Ising model on the star lattice, with J₁, J₂, J₃, J₅, J₆ and h

The infinite star lattice has sites (0,−5), (−5,0), (5,0), (3,1), (1,3), (0,5), repeated with periods (4,4) and (−4,8), with metric R² = x² + xy + y². Each site has a spin σ = ±1, and H = Σ J σᵢσⱼ − Σ h σᵢ, counting each pair once, with couplings labelled by symmetry class.

class | R² | example | pairs per site
1 | 3 | (5,0) to (3,1) | 1
2 | 4 | (3,1) to (1,3) | 1/2
3 | 13 | (5,0) to (1,3) | 2
5 | 27 | (7,0) to (1,3) | 1
6 | 28 | (5,0) to (−1,4) | 1

Bound the ground-state energy per site, E₀, for (J₁, J₂, J₃, J₅, J₆, h) = (12, 10, 2, 1, −2, 8), (6, 6, 6, 5, 4, 3) and (8, 5, 1, −2, −1, 11).

With spatial averages M = ⟨σ⟩ and C = ⟨σᵢσⱼ⟩, the energy per site is E = J₁C₁ + (1/2)J₂C₂ + 2J₃C₃ + J₅C₅ + J₆C₆ − hM. An inequality that holds in every state of a small cluster can be averaged over all the cluster's symmetry images. That makes it a linear constraint on these moments in any configuration, periodic or not. Below, a, b, c, … are the values on a cluster's sites, in order, and brackets give the classes of their pairs. Each step adds a constraint that the last optimum violates, and minimizes E again. The steps were picked from a wider search, with the final certificate known.

For (12, 10, 2, 1, −2, 8), E = −8M + 12C₁ + 5C₂ + 4C₃ + C₅ − 2C₆. Term by term, E ≥ −32 at the moments (M, C₁, C₂, C₃, C₅, C₆) = (1, −1, −1, −1, −1, 1).
On the pair a (3,1), b (1,3) [in class 2], L₁ = ⟨(1−a)(1−b)⟩ = 1 − 2M + C₂ ≥ 0. It was −2 at the last optimum; now linear programming gives E ≥ −24 at (0, −1, −1, −1, −1, 1).
On the equilateral triangle a (4,−1), b (5,0), c (3,1) [all pairs in class 1], ⟨(a+b+c)²⟩ = 3 + 6C₁ ≥ 1, as the sum is odd, so L₂ = 1 + 3C₁ ≥ 0. It was −2; now E ≥ −16 at (0, −1/3, −1, −1, −1, 1).
On (4,−1), (5,0), (1,3) [ab in class 1; ac, bc in 3], (a+b+c)² ≥ 1 gives L₃ = 1 + C₁ + 2C₃ ≥ 0. It was −4/3; now E ≥ −40/3 at (0, −1/3, −1, −1/3, −1, 1).
On (5,0), (3,1), (1,3) [ab in 1; bc in 2; ac in 3], (a+b+c)² ≥ 1 gives L₄ = 1 + C₁ + C₂ + C₃ ≥ 0. It was −2/3; now E ≥ −38/3 at (1/3, −1/3, −1/3, −1/3, −1, 1).
On (4,−3), (7,0), (1,3) [all pairs in class 5], (a+b+c)² ≥ 1 gives L₅ = 1 + 3C₅ ≥ 0. It was −2; now E ≥ −12 at (1/3, −1/3, −1/3, −1/3, −1/3, 1).
On a (5,0), b (7,0), c (3,1), d (1,3) [ac in 1; ab, cd in 2; ad, bc in 3; bd in 5], ⟨(a+b+c+d−1)²⟩ = 5 − 8M + 2C₁ + 4C₂ + 4C₃ + 2C₅ ≥ 1, so L₆ = 2 − 4M + C₁ + 2C₂ + 2C₃ + C₅ ≥ 0. It was −4/3; now E ≥ −32/3 at (1/3, −1/3, −1/3, −1/3, 1, 1).
On a (4,−1), b (5,0), c (3,1), d (1,3) [ab, ac, bc in 1; cd in 2; ad, bd in 3], ⟨(a+b+c+d−1)²⟩ = 5 − 8M + 6C₁ + 2C₂ + 4C₃ ≥ 1, so L₇ = 2 − 4M + 3C₁ + C₂ + 2C₃ ≥ 0. It was −4/3; now E ≥ −92/9 at (1/9, −1/3, −7/9, 1/9, 1/9, 1).
On (5,0), (3,1), (−1,4) [ab in 1; bc in 3; ac in 6], (a+b−c)² ≥ 1 gives L₈ = 1 + C₁ − C₃ − C₆ ≥ 0. It was −4/9; now E ≥ −28/3 at (1/9, −1/3, −7/9, 1/9, 1/9, 5/9).
The certificate is E + 28/3 = (4/3)L₂ + 2L₄ + L₆ + L₇ + 2L₈, in which no term is negative. From above, a search of periodic cells suggests σ = −1 only at (1,−16), (8,−9), (0,−7), (5,−5), (1,−4), (−3,−1), (4,−1), (−7,0), (7,0), (19,0), (−9,1), (8,1), (15,1), (−4,3), (1,3), (−13,4), (9,4), (−5,5), (0,5), (5,7), (3,8), (−8,9), (−1,9), (0,19), with periods (12,12), (−12,24) (54-site cell). Per cell 36 of 54, 24 of 27, 48 of 108, 24 of 54 and 12 of 54 pairs are antiparallel, which matches the optimum, so E₀ = −28/3.
Relative to the ordering energy (a uniformly random configuration’s energy minus this one’s), 28/3, the gap went 243%, 157%, 71%, 43%, 36%, 29%, 14%, 9.5%, 0, and dropping one constraint reopens it to 21% (L₂), 14% (L₄), 4.8% (L₆), 14% (L₇) or 9.5% (L₈). The simpler choice of σ = −1 only at (1,−4), (4,−3), (−3,−1), (−5,0), (5,0), (−9,1), (8,1), (1,3), (−3,4), (−5,5), (0,7), with periods (8,8), (−8,16) (24-site cell) has moments (1/12, −1/3, −5/6, 1/6, 0, 1/3), so the certificate's nonzero terms are L₇ = 1/6 and L₈ = 1/6, and it lies 1/6 + 2·(1/6) = 1/2 above the lower bound.

For (6, 6, 6, 5, 4, 3), E = −3M + 6C₁ + 3C₂ + 12C₃ + 5C₅ + 4C₆. With L₁ to L₈, E ≥ −41/3 at (−1/3, 1, −1, −1, −1/3, −1).
On a (4,−1), b (5,0), c (7,0), d (3,1), e (1,3) [ab, ad, bd in 1; bc, de in 2; ac, ae, be, cd in 3; ce in 5], ⟨(a+b+c+d+e)²⟩ = 5 + 6C₁ + 4C₂ + 8C₃ + 2C₅ ≥ 1, so L₉ = 2 + 3C₁ + 2C₂ + 4C₃ + C₅ ≥ 0. It was −4/3; now E ≥ −38/3 at (0, 1, −1/3, −1, −1/3, −1).
On a (4,−3), b (4,−1), c (5,0), d (7,0), e (3,1), f (1,3) [bc, be, ce in 1; ab, cd, ef in 2; ac, ae, bd, bf, cf, de in 3; ad, af, df in 5], ⟨(a+b+c+d+e+f−1)²⟩ = 7 − 12M + 6C₁ + 6C₂ + 12C₃ + 6C₅ ≥ 1, so L₁₀ = 1 − 2M + C₁ + C₂ + 2C₃ + C₅ ≥ 0. It was −2/3; now E ≥ −35/3 at (−1/3, 1, −1/3, −1, −1/3, −1).
On a (5,−5), b (1,−4), c (3,−4), d (4,−3), e (4,−1), f (5,0), g (7,0), k (3,1), l (1,3), m (−3,4), o (−1,4), p (0,5), add these lines, whose means follow the arrows:
  2ek + ad + lp → 4C₁
  de + kl → 2C₂
  ab + ae + bd + dk + eg + el + gk + kp + lm + mp → 10C₃
  be + dg + dl + gl + km → 5C₅
  ak + cf + ep + fo → 4C₆
  co − bm → 0, in a further class 8′, with R² = 48
Over 2¹² states the least sum is −7, so L₁₁ = 7 + 4C₁ + 2C₂ + 10C₃ + 5C₅ + 4C₆ ≥ 0. It was −16/3; now E ≥ −61/7 at (1/7, −1/7, −1/7, −3/7, 3/7, −1).
On (5,0), (−1,4) [in class 6], L₁₂ = ⟨(1−a)(1−b)⟩ = 1 − 2M + C₆ ≥ 0. It was −2/7; now E ≥ −77/9 at (1/9, −1/3, 1/9, −1/3, 1/9, −7/9).
On the sites of L₈, (a+b+c)² ≥ 1 gives L₁₃ = 1 + C₁ + C₃ + C₆ ≥ 0. It was −4/9; now E ≥ −8 at (0, −1/3, 1/3, −1/3, −1/3, −1/3).
The certificate is E + 8 = (5/16)L₃ + (1/16)L₉ + (3/2)L₁₀ + (11/16)L₁₁ + (5/4)L₁₃. Take σ = −1 only where x − y ≡ 2 mod 3 (6-site cell). Per cell 0 of 6, 3 of 3, 12 of 12, 0 of 6 and 6 of 6 pairs are antiparallel, and the moments are (0, 1, −1, −1, 1, −1), so E₀ = −8.
Relative to the ordering energy, 8, the gap went 71%, 58%, 46%, 8.9%, 6.9%, 0, and dropping one constraint reopens it to 4.2% (L₃), 0.83% (L₉), 9.4% (L₁₀), 46% (L₁₁) or 6.9% (L₁₃).

For (8, 5, 1, −2, −1, 11), E = −11M + 8C₁ + (5/2)C₂ + 2C₃ − 2C₅ − C₆. With L₁ to L₁₃, E ≥ −19/2 at (1, 1/5, 1, 1/5, 1, 1).
On (5,0), (3,1) [in class 1], L₁₄ = ⟨(1−a)(1−b)⟩ = 1 − 2M + C₁ ≥ 0. It was −4/5; now E ≥ −53/6 at (1/3, −1/3, −1/3, 1/3, 1, 1/3).
On (7,0), (3,1), (1,3) [bc in 2; ab in 3; ac in 5], (b+c−a)² ≥ 1 gives L₁₅ = 1 + C₂ − C₃ − C₅ ≥ 0. It was −2/3; now E ≥ −17/2 at (1/2, 0, 0, 0, 1, 1).
On (7,0), (1,3), (0,5) [bc in 1; ab in 5; ac in a further class 7, with R² = 39], (b+c−a)² ≥ 1 gives 1 + C₁ − C₅ − C₇ ≥ 0. On (4,−3), (−4,1), (1,3) [ac in 5; bc in 7; ab in 8′], (b+c−a)² ≥ 1 gives 1 − C₅ + C₇ − C₈′ ≥ 0. On a (4,−1), b (3,1), c (−4,3), d (0,5) [ab in 1; bd in 3; ad, cd in 6; bc in 7; ac in 8′], ⟨(a+b+c−d−1)²⟩ = 5 − 4M + 2C₁ − 2C₃ − 4C₆ + 2C₇ + 2C₈′ ≥ 1, so 2 − 2M + C₁ − C₃ − 2C₆ + C₇ + C₈′ ≥ 0. Adding these three with weights 2, 1 and 1 cancels C₇ and C₈′ and leaves L₁₆ = 5 − 2M + 3C₁ − C₃ − 3C₅ − 2C₆ ≥ 0. It was −1; now E ≥ −113/14 at (3/7, −1/7, −1/7, 1/7, 5/7, 5/7).
On a (1,−4), b (3,−4), c (−1,−3), d (4,−3), e (−3,−1), f (4,−1), g (5,0), k (−4,1), l (3,1), m (−4,3), o (1,3), p (−3,4), r (−1,4), add:
  −(b + r) − 2(a + e + g + k + p) − 3(c + d + f + l + m + o) → −30M
  4(fg + gl) + 3fl + 2(ac + bd + ek + mp + or) → 21C₁
  2(ab + ce + df + km + lo + pr) → 12C₂
  −3(bf + lr) → −6C₃
  −2(af + be + cm + do + kr + lp) → −12C₅
  −3(bg + gr) → −6C₆
  cd + mo − (bl + fr) → 0, in a further class 4, with R² = 25
Over 2¹³ states the least sum is −29, so L₁₇ = 29 − 30M + 21C₁ + 12C₂ − 6C₃ − 12C₅ − 6C₆ ≥ 0. It was −16/7; now E ≥ −143/18 at (1/3, −1/3, 1/9, 1/9, 1, 1/9).
The certificate is E + 143/18 = (3/2)L₇ + (4/3)L₁₄ + (1/3)L₁₅ + (1/3)L₁₆ + (1/18)L₁₇. Take σ = −1 only where x + y ≡ 0 mod 3 (18-site cell). Per cell 12 of 18, 4 of 9, 16 of 36, 0 of 18 and 8 of 18 pairs are antiparallel, which matches the optimum, so E₀ = −143/18.
Relative to the ordering energy, 143/18, the gap went 20%, 11%, 7.0%, 1.6%, 0, and dropping one constraint reopens it to 20% (L₇), 7.9% (L₁₄), 2.8% (L₁₆) or 1.6% (L₁₇). Dropping just L₁₅ costs nothing. For general couplings the multipliers are (2J₁ + 2J₆ − h)/2 on L₇, (12J₁ − 4J₂ − 16J₃ + 19J₆ − 3h)/6 on L₁₄, (18J₁ − J₂ − 16J₃ + 22J₆ − 9h)/6 on L₁₅, (6J₁ − J₂ − 4J₃ + 4J₆ − 3h)/6 on L₁₆, (J₂ + 4J₃ + 3h − 6J₁ − 7J₆)/18 on L₁₇ and 2J₃ + h − 2J₁ − J₅ − J₆ on (1 − C₅). Varying J₆ alone, the proof holds for −12/11 ≤ J₆ ≤ −1.

The searches whose results were kept took 2 s.